Zero-point energy of ²⁴Mg⁷⁵As from local energies

The ⁴Σ⁻ state of ²⁴Mg⁷⁵As, not rotating and with electron spin ignored, is modelled in cm⁻¹ on the whole line by

H = −4.491 d²/dx² + V, V = 3229y² + 860y³ + 160y⁴, y = 1 − e⁻ˣ < 1.

Here x = 2.2(r − 2.652) for a bond length r in Å, and the reduced mass 18.169 u gives the kinetic coefficient K = 4.491. V was fitted to CCSD(T)/def2-TZVPP energies from 2.37 to 3.22 Å (rms error 6 cm⁻¹ about its unrounded minimum) and made to keep a single well outside that range; the rounded numbers define H.

Enclose the lowest eigenvalue E₀, and test the spectroscopic formulas for ²⁴Mg⁷⁵As against it. All claims are about this model, not about experiment.

Bounds, including any figure marked "at least", are rounded outwards (lower ones down, upper ones up). Slacks and percentages come from the printed numbers.

Expanding, V = 3229(x² − 0.7337x³ + 0.2334x⁴ + …). Perturbation theory then gives levels Y₀₀ + ωₑ(v + ½) − ωₑxₑ(v + ½)², with ωₑ = 2√(4.491·3229) = 240.84384, ωₑxₑ = 2.96034 and Dunham's constant Y₀₀ = −0.13575.

A Morse curve D(y − η)² has levels (2v + 1)√(KD)(1 − η) − K(v + ½)². With D = 2091 and η = −0.0114, V minus that curve is about −0.2717 − 47.67y + 1138y² + 860y³ + 160y⁴, which is at least −0.77 (lowest at y = 0.020). So

E₀ ≥ √(4.491·2091)·1.0114 − 4.491/4 − 0.77 ≥ 96.11.

For A = d/dx + W(y), H = K A†A + U with U = V − KW² + K(1 − y)dW/dy, so E₀ ≥ min U. A linear W repeats the Morse comparison. A term wy² in W would cancel the 860y³ at w ≈ 3.58, and keeps U bounded below for |w| < √(160/4.491) = 5.97. Take

W = −0.3664 + 26.745y + 3.567y²,
U ≈ 119.5089 − 0.05508y − 3.69y² + 3.122y³ + 102.9y⁴.

U has minima 119.4752 at y = −0.142 and 119.4755 at y = 0.127, so E₀ ≥ 119.475. That removes 99.7% of the Morse bound's slack. It is still 0.073 under the best upper bound below, 119.5483787. In an uncertified grid solution the discarded K⟨A†A⟩ accounts for 0.00015 cm⁻¹, and the rest is the mean of U above the bound.

From above, take φ = exp(−26.4x − 26.7e⁻ˣ). Integrating by parts, 53.4⟨yⁿ⁺¹⟩ = (0.6 − n)⟨yⁿ⟩ + n⟨yⁿ⁻¹⟩, so ⟨y⟩ = 0.01124, ⟨y²⟩ = 0.0186424, ⟨y³⟩ = −6.79×10⁻⁵ and ⟨y⁴⟩ = 0.001050. The kinetic energy is 4.491·26.4/2, and

E₀ ≤ ⟨H⟩ ≈ 59.2812 + 60.1964 − 0.0584 + 0.1681, at most 119.588.

The local energy Hφ/φ ≈ 119.506 − 47.96y + 27.41y² + 860y³ + 160y⁴ has variance σ² = 28.226. Also V ≥ 2127(y + 0.034)² − 7, which puts E₁ above 286. Temple's inequality, E₀ ≥ ⟨H⟩ − σ²/(E₁ − ⟨H⟩), then lowers ⟨H⟩ by 28.226/(286 − 119.588) ≈ 0.1696, to E₀ ≥ 119.417.

Now multiply φ by a polynomial F(y). Any positive ψ gives Barta's bound E₀ ≥ min Hψ/ψ, which is the factorization with W = −ψ′/ψ; a linear program chooses F for it. Temple's bound uses the F of lowest energy (Ritz's). Each slack is the distance below 119.5483787, relative to the anharmonic shift |E₀ − ωₑ/2| = 0.874.

degree ≤ | Barta | slack | Temple | slack | Ritz (upper) | time
0 | −13330.20 | 1540000% | 119.417 | 15% | 119.588 | 300 ms
2 | −7940.82 | 922000% | 119.42 | 15% | 119.587 | 400 ms
4 | −4258.63 | 501000% | 119.5470 | 0.16% | 119.54856 | 600 ms
6 | −1782.72 | 218000% | 119.548368 | 0.0012% | 119.5483799 | 0.99 s
8 | −252.18 | 42500% | 119.5483777 | 0.00011% | 119.5483787 | 1.5 s

Barta's certificate for degree ≤ 6 is F = 1 + 4.0222y + 6.7456y² + 5.9199y³ + 2.8556y⁴ + 0.71755y⁵ + 0.07378y⁶. Its local energy dips to −1782.629 at y = −3.918, −1780.498 at y = −2.314, −1774.364 at y = −1.432 and −1782.718 at y = −0.720, while φ has an rms width of 0.14 in y. Sturm's theorem shows that neither F nor (H + 1782.72)(Fφ)/φ has a root with y ≤ 1.

No Barta bound in the table passes Temple's for φ alone. For ²⁴Mg⁷⁵As the best enclosure is 119.5483777 ≤ E₀ ≤ 119.5483787 cm⁻¹. Hence ωₑ/2 = 120.422 is too high by at least 0.87, ωₑ/2 − ωₑxₑ/4 = 119.682 is too high by at least 0.13 and ωₑ/2 − ωₑxₑ/4 + Y₀₀ = 119.54609 is too low by at least 0.0022.

Gaps and ratios use the printed bounds unless stated. Intermediate decimals and uncertified values are each rounded from full precision, but the tested formulas use the printed constants. The final lower bound is the table's at degree 8, and the worked certificates are lower rungs.